Is the ground state in a magnetic field rotationally symmetric?

(a) A particle in the plane has H = −∇² − BL + B²r²/4 + v, with L its angular momentum, B = 2 and v = 2r² + 8/r⁴. Let E(m) be its lowest energy with L = m. Without a field the ground state has m = 0. Prove or refute that it still has.
(b) As in (a), with B = 4.
(c) As in (a), with B = 10.

Bounds are rounded outwards (lower ones down, upper ones up). Differences and percentages come from the rounded numbers as printed.

(a) For ψ = rᵐe^(imθ)f(r) with m ≥ 0, f is a radial function in 2m + 2 dimensions with V = v + B²r²/4 − mB, and E(−m) = E(m) + 2mB.

For m = 2, V = 3r² − 4 + 8/r⁴. Take f = φ = r^(13/2) e^(−6r), so that f′/φ = 13/(2r) − 6. Averaging over the normalized φ², ⟨rⁿ⁺¹⟩/⟨rⁿ⟩ = (n + 19)/12, so ⟨1/r⁴⟩ = 24/85, ⟨1/r²⟩ = 8/17, ⟨1/r⟩ = 2/3 and ⟨r²⟩ = 95/36. Then
  kinetic = ⟨36 − 78/r + 169/(4r²)⟩ = 36 − 52 + 338/17 = 66/17
  potential = ⟨3r² − 4 + 8/r⁴⟩ = 95/12 − 4 + 192/85 = 6299/1020
and E(2) ≤ 66/17 + 6299/1020 = 10259/1020 < 10.06.

For m = 0, V = 3r² + 8/r⁴. For real W(r), integrating ‖ψ′ + Wψ‖² by parts gives H = A†A + U, with A = d/dr + W and U = V + div W − W², where div W = W′ + W/r (it is enough to treat ψ that vanish near r = 0). As A†A ≥ 0, E(0) ≥ inf U, and a number lies under U if the difference can be written with no negative term. With W = b + a/r, U = 3r² − b² + (b − 2ab)/r − a²/r² + 8/r⁴, and inf U is largest near a = −7.70 and b = 5.56. For W = 27/5 − 37/(5r),
  div W = 27/(5r) and W² = 729/25 − 1998/(25r) + 1369/(25r²)
  U = 3r² − 729/25 + 2133/(25r) − 1369/(25r²) + 8/r⁴
  r⁴(U − 233/20) = 3r⁶ − 4081r⁴/100 + 2133r³/25 − 1369r²/25 + 8 = (r − 8/5)²[(r − 4/5)²(3r² + 72r/5 + 67/20) + 3r/125 + 981/1000] + 111r²/5000 + 42r/625 ≥ 0
so E(0) ≥ 233/20 = 11.65.

So the claim is false. Uncertified, the levels for m = 0 to 4 are 12.114, 10.613, 10.033, 10.185 and 10.844. The proved E(0) − E(2) ≥ 11.65 − 10.06 = 1.59 is 76% of the numerical difference.

(b) For m = 4, V = 6r² − 16 + 8/r⁴. Take f = φ = r² e^(−3r²/2), so that f′/φ = 2/r − 3r. Averaging over the normalized φ², ⟨rⁿ⁺²⟩/⟨rⁿ⟩ = (n + 14)/6, so ⟨1/r⁴⟩ = 3/10, ⟨1/r²⟩ = 1/2 and ⟨r²⟩ = 7/3. Then
  kinetic = ⟨9r² − 12 + 4/r²⟩ = 21 − 12 + 2 = 11
  potential = ⟨6r² − 16 + 8/r⁴⟩ = 14 − 16 + 12/5 = 2/5
and E(4) ≤ 11 + 2/5 = 57/5 = 11.4.

For m = 0, V = 6r² + 8/r⁴. With W = ar, U = (6 − a²)r² + 2a + 8/r⁴, and inf U is largest near a = 0.701. For W = r,
  div W = 2 and W² = r²
  U = 5r² + 2 + 8/r⁴
  r⁴(U − 13) = 5r⁶ − 11r⁴ + 8 = 5r²(r² − 3/2)² + 4(r² − 45/32)² + 23/256 ≥ 0
so E(0) ≥ 13.

So the claim is false. Uncertified, the levels for m = 0 to 5 are 18.493, 15.130, 12.964, 11.785, 11.334 and 11.372. The proved E(0) − E(4) ≥ 13 − 11.4 = 1.6 is 22% of the numerical difference.

(c) For m = 5, V = 27r² − 50 + 8/r⁴. Take f = φ = r² e^(−3r²), so that f′/φ = 2/r − 6r. Averaging over the normalized φ², ⟨rⁿ⁺²⟩/⟨rⁿ⟩ = (n + 16)/12, so ⟨1/r⁴⟩ = 6/7, ⟨1/r²⟩ = 6/7 and ⟨r²⟩ = 4/3. Then
  kinetic = ⟨36r² − 24 + 4/r²⟩ = 48 − 24 + 24/7 = 192/7
  potential = ⟨27r² − 50 + 8/r⁴⟩ = 36 − 50 + 48/7 = −50/7
and E(5) ≤ 192/7 − 50/7 = 142/7 < 20.29.

For m = 0, V = 27r² + 8/r⁴. With W = ar, U = (27 − a²)r² + 2a + 8/r⁴, and inf U is largest near a = 1.17. For W = r,
  div W = 2 and W² = r²
  U = 26r² + 2 + 8/r⁴
  r⁴(U − 69/2) = 26r⁶ − 65r⁴/2 + 8 = (r² − 5/6)²(26r² + 65/6) + 103/216 ≥ 0
so E(0) ≥ 69/2 = 34.5.

So the claim is false. Uncertified, the levels for m = 0 to 5 are 46.769, 37.851, 31.008, 26.000, 22.490 and 20.123. The proved E(0) − E(5) ≥ 34.5 − 20.29 = 14.21 is 53% of the numerical difference.